Kerr modes with pair creation on a square with a triangular roof

The a are boson annihilation operators, with no limit on the numbers n = a†a. Enclose the lowest eigenvalue E₀ of
  (a) H = −8a₁†a₁ − 8a₂†a₂ − 8a₃†a₃ − 8a₄†a₄ − 4a₅†a₅ + 3a₁†²a₁² + 3a₂†²a₂² + a₃†²a₃² + a₄†²a₄² + a₅†²a₅² − (2a₁ + 2a₂ + 8a₃ + 8a₄ + 2a₅ + 2a₁a₂ + 3a₁a₄ + 3a₁a₅ + 3a₂a₃ + 3a₂a₅ + 3a₃a₄ + h.c.)
  (b) H = 4a₁†a₁ + 4a₂†a₂ − 2a₃†a₃ + 4a₄†a₄ − 8a₅†a₅ + 3a₁†²a₁² + 3a₂†²a₂² + a₃†²a₃² + 3a₄†²a₄² + a₅†²a₅² − (12a₁ + 4a₂ + 12a₃ + 4a₄ + 12a₅ + 2a₁a₂ + a₁a₄ + a₁a₅ + 6a₂a₃ + 6a₂a₅ + 2a₃a₄ + h.c.)
  (c) H = 2a₁†a₁ + 2a₂†a₂ + 2a₃†a₃ + 2a₄†a₄ + a₅†a₅ + a₁†²a₁² + a₂†²a₂² + a₃†²a₃² + a₄†²a₄² + a₅†²a₅² − (12a₁ + 12a₂ + 12a₃ + 12a₄ + 2a₅ + 4a₁a₂ + 6a₁a₄ + 2a₁a₅ + 6a₂a₃ + 2a₂a₅ + 4a₃a₄ + h.c.)

Bounds are rounded outwards (lower ones down, upper ones up). Percentages come from the rounded numbers as printed.

(a) With |A|² = A†A, put each term that changes the n's into a square:
  2|a₁ − a₂†|² = 2 + 2a₁†a₁ + 2a₂†a₂ − (2a₁a₂ + h.c.)
  (1/2)|3a₁ − 2a₄†|² = 2 + (9/2)a₁†a₁ + 2a₄†a₄ − (3a₁a₄ + h.c.)
  (1/4)|4a₁ − 3a₅†|² = 9/4 + 4a₁†a₁ + (9/4)a₅†a₅ − (3a₁a₅ + h.c.)
  (1/2)|3a₂ − 2a₃†|² = 2 + (9/2)a₂†a₂ + 2a₃†a₃ − (3a₂a₃ + h.c.)
  (1/4)|4a₂ − 3a₅†|² = 9/4 + 4a₂†a₂ + (9/4)a₅†a₅ − (3a₂a₅ + h.c.)
  3|a₃ − a₄†|² = 3 + 3a₃†a₃ + 3a₄†a₄ − (3a₃a₄ + h.c.)
  |−2 + a₁|² = 4 + a₁†a₁ − (2a₁ + h.c.)
  |−2 + a₂|² = 4 + a₂†a₂ − (2a₂ + h.c.)
  (8/3)|−3 + a₃|² = 24 + (8/3)a₃†a₃ − (8a₃ + h.c.)
  (8/3)|−3 + a₄|² = 24 + (8/3)a₄†a₄ − (8a₄ + h.c.)
  |−2 + a₅|² = 4 + a₅†a₅ − (2a₅ + h.c.)
Since a†²a² = n(n − 1), what is left is −147/2 and a function of each whole number n:
  3n₁(n₁ − 1) − (39/2)n₁ ≥ −42, at n₁ = 4
  3n₂(n₂ − 1) − (39/2)n₂ ≥ −42, at n₂ = 4
  n₃(n₃ − 1) − (47/3)n₃ ≥ −208/3, at n₃ = 8
  n₄(n₄ − 1) − (47/3)n₄ ≥ −208/3, at n₄ = 8
  n₅(n₅ − 1) − (19/2)n₅ ≥ −55/2, at n₅ = 5
The squares are nonnegative, so adding all this gives E₀ ≥ −971/3 ≥ −323.6667.

For an upper bound, take coherent states with α = (1.8, 1.8, 2.8, 2.8, 2.2), which replace each a and a† by its α. Then ⟨H⟩ = −8·3.24 − 8·3.24 − 8·7.84 − 8·7.84 − 4·4.84 + 3·10.4976 + 3·10.4976 + 61.4656 + 61.4656 + 23.4256 − 4·1.8 − 4·1.8 − 16·2.8 − 16·2.8 − 4·2.2 − 4·3.24 − 6·5.04 − 6·3.96 − 6·5.04 − 6·3.96 − 6·7.84 = −268.0976.

Hence −323.6667 ≤ E₀ ≤ −268.0976, a gap of 21% of the trial energy's depth below the vacuum (at 0).

(b) Take
  (1/3)|3a₁ − 2a₂†|² = 4/3 + 3a₁†a₁ + (4/3)a₂†a₂ − (2a₁a₂ + h.c.)
  |a₁ − a₄†|² = 1 + a₁†a₁ + a₄†a₄ − (a₁a₄ + h.c.)
  (1/2)|2a₁ − a₅†|² = 1/2 + 2a₁†a₁ + (1/2)a₅†a₅ − (a₁a₅ + h.c.)
  |3a₂ − 2a₃†|² = 4 + 9a₂†a₂ + 4a₃†a₃ − (6a₂a₃ + h.c.)
  |3a₂ − 2a₅†|² = 4 + 9a₂†a₂ + 4a₅†a₅ − (6a₂a₅ + h.c.)
  |a₃ − 2a₄†|² = 4 + a₃†a₃ + 4a₄†a₄ − (2a₃a₄ + h.c.)
  2|−3 + 2a₁|² = 18 + 8a₁†a₁ − (12a₁ + h.c.)
  2|−2 + a₂|² = 8 + 2a₂†a₂ − (4a₂ + h.c.)
  (6/5)|−5 + 2a₃|² = 30 + (24/5)a₃†a₃ − (12a₃ + h.c.)
  4|−1 + a₄|² = 4 + 4a₄†a₄ − (4a₄ + h.c.)
  4|−3 + a₅|² = 36 + 4a₅†a₅ − (12a₅ + h.c.)
What is left is −665/6 and
  3n₁(n₁ − 1) − 10n₁ ≥ −14, at n₁ = 2
  3n₂(n₂ − 1) − (52/3)n₂ ≥ −34, at n₂ = 3
  n₃(n₃ − 1) − (59/5)n₃ ≥ −204/5, at n₃ = 6
  3n₄(n₄ − 1) − 5n₄ ≥ −5, at n₄ = 1
  n₅(n₅ − 1) − (33/2)n₅ ≥ −153/2, at n₅ = 9
So E₀ ≥ −4217/15 ≥ −281.1334.

For an upper bound, take coherent states with α = (1.4, 1.8, 2.4, 1, 2.8). Then ⟨H⟩ = 4·1.96 + 4·3.24 − 2·5.76 + 4 − 8·7.84 + 3·3.8416 + 3·10.4976 + 33.1776 + 3 + 61.4656 − 24·1.4 − 8·1.8 − 24·2.4 − 8 − 24·2.8 − 4·2.52 − 2·1.4 − 2·3.92 − 12·4.32 − 12·5.04 − 4·2.4 = −232.2192.

Hence −281.1334 ≤ E₀ ≤ −232.2192, a gap of 21% of the trial energy's depth below the vacuum (at 0).

(c) Take
  4|a₁ − a₂†|² = 4 + 4a₁†a₁ + 4a₂†a₂ − (4a₁a₂ + h.c.)
  6|a₁ − a₄†|² = 6 + 6a₁†a₁ + 6a₄†a₄ − (6a₁a₄ + h.c.)
  (1/3)|2a₁ − 3a₅†|² = 3 + (4/3)a₁†a₁ + 3a₅†a₅ − (2a₁a₅ + h.c.)
  6|a₂ − a₃†|² = 6 + 6a₂†a₂ + 6a₃†a₃ − (6a₂a₃ + h.c.)
  (1/3)|2a₂ − 3a₅†|² = 3 + (4/3)a₂†a₂ + 3a₅†a₅ − (2a₂a₅ + h.c.)
  4|a₃ − a₄†|² = 4 + 4a₃†a₃ + 4a₄†a₄ − (4a₃a₄ + h.c.)
  4|−3 + a₁|² = 36 + 4a₁†a₁ − (12a₁ + h.c.)
  4|−3 + a₂|² = 36 + 4a₂†a₂ − (12a₂ + h.c.)
  4|−3 + a₃|² = 36 + 4a₃†a₃ − (12a₃ + h.c.)
  4|−3 + a₄|² = 36 + 4a₄†a₄ − (12a₄ + h.c.)
  |−2 + a₅|² = 4 + a₅†a₅ − (2a₅ + h.c.)
What is left is −174 and
  n₁(n₁ − 1) − (40/3)n₁ ≥ −154/3, at n₁ = 7
  n₂(n₂ − 1) − (40/3)n₂ ≥ −154/3, at n₂ = 7
  n₃(n₃ − 1) − 12n₃ ≥ −42, at n₃ = 6
  n₄(n₄ − 1) − 12n₄ ≥ −42, at n₄ = 6
  n₅(n₅ − 1) − 6n₅ ≥ −12, at n₅ = 3
So E₀ ≥ −1118/3 ≥ −372.6667.

For an upper bound, take coherent states with α = (2.5, 2.5, 2.5, 2.5, 1.5). Then ⟨H⟩ = 2·6.25 + 2·6.25 + 2·6.25 + 2·6.25 + 2.25 + 39.0625 + 39.0625 + 39.0625 + 39.0625 + 5.0625 − 24·2.5 − 24·2.5 − 24·2.5 − 24·2.5 − 4·1.5 − 8·6.25 − 12·6.25 − 4·3.75 − 12·6.25 − 4·3.75 − 8·6.25 = −312.4375.

Hence −372.6667 ≤ E₀ ≤ −312.4375, a gap of 19% of the trial energy's depth below the vacuum (at 0).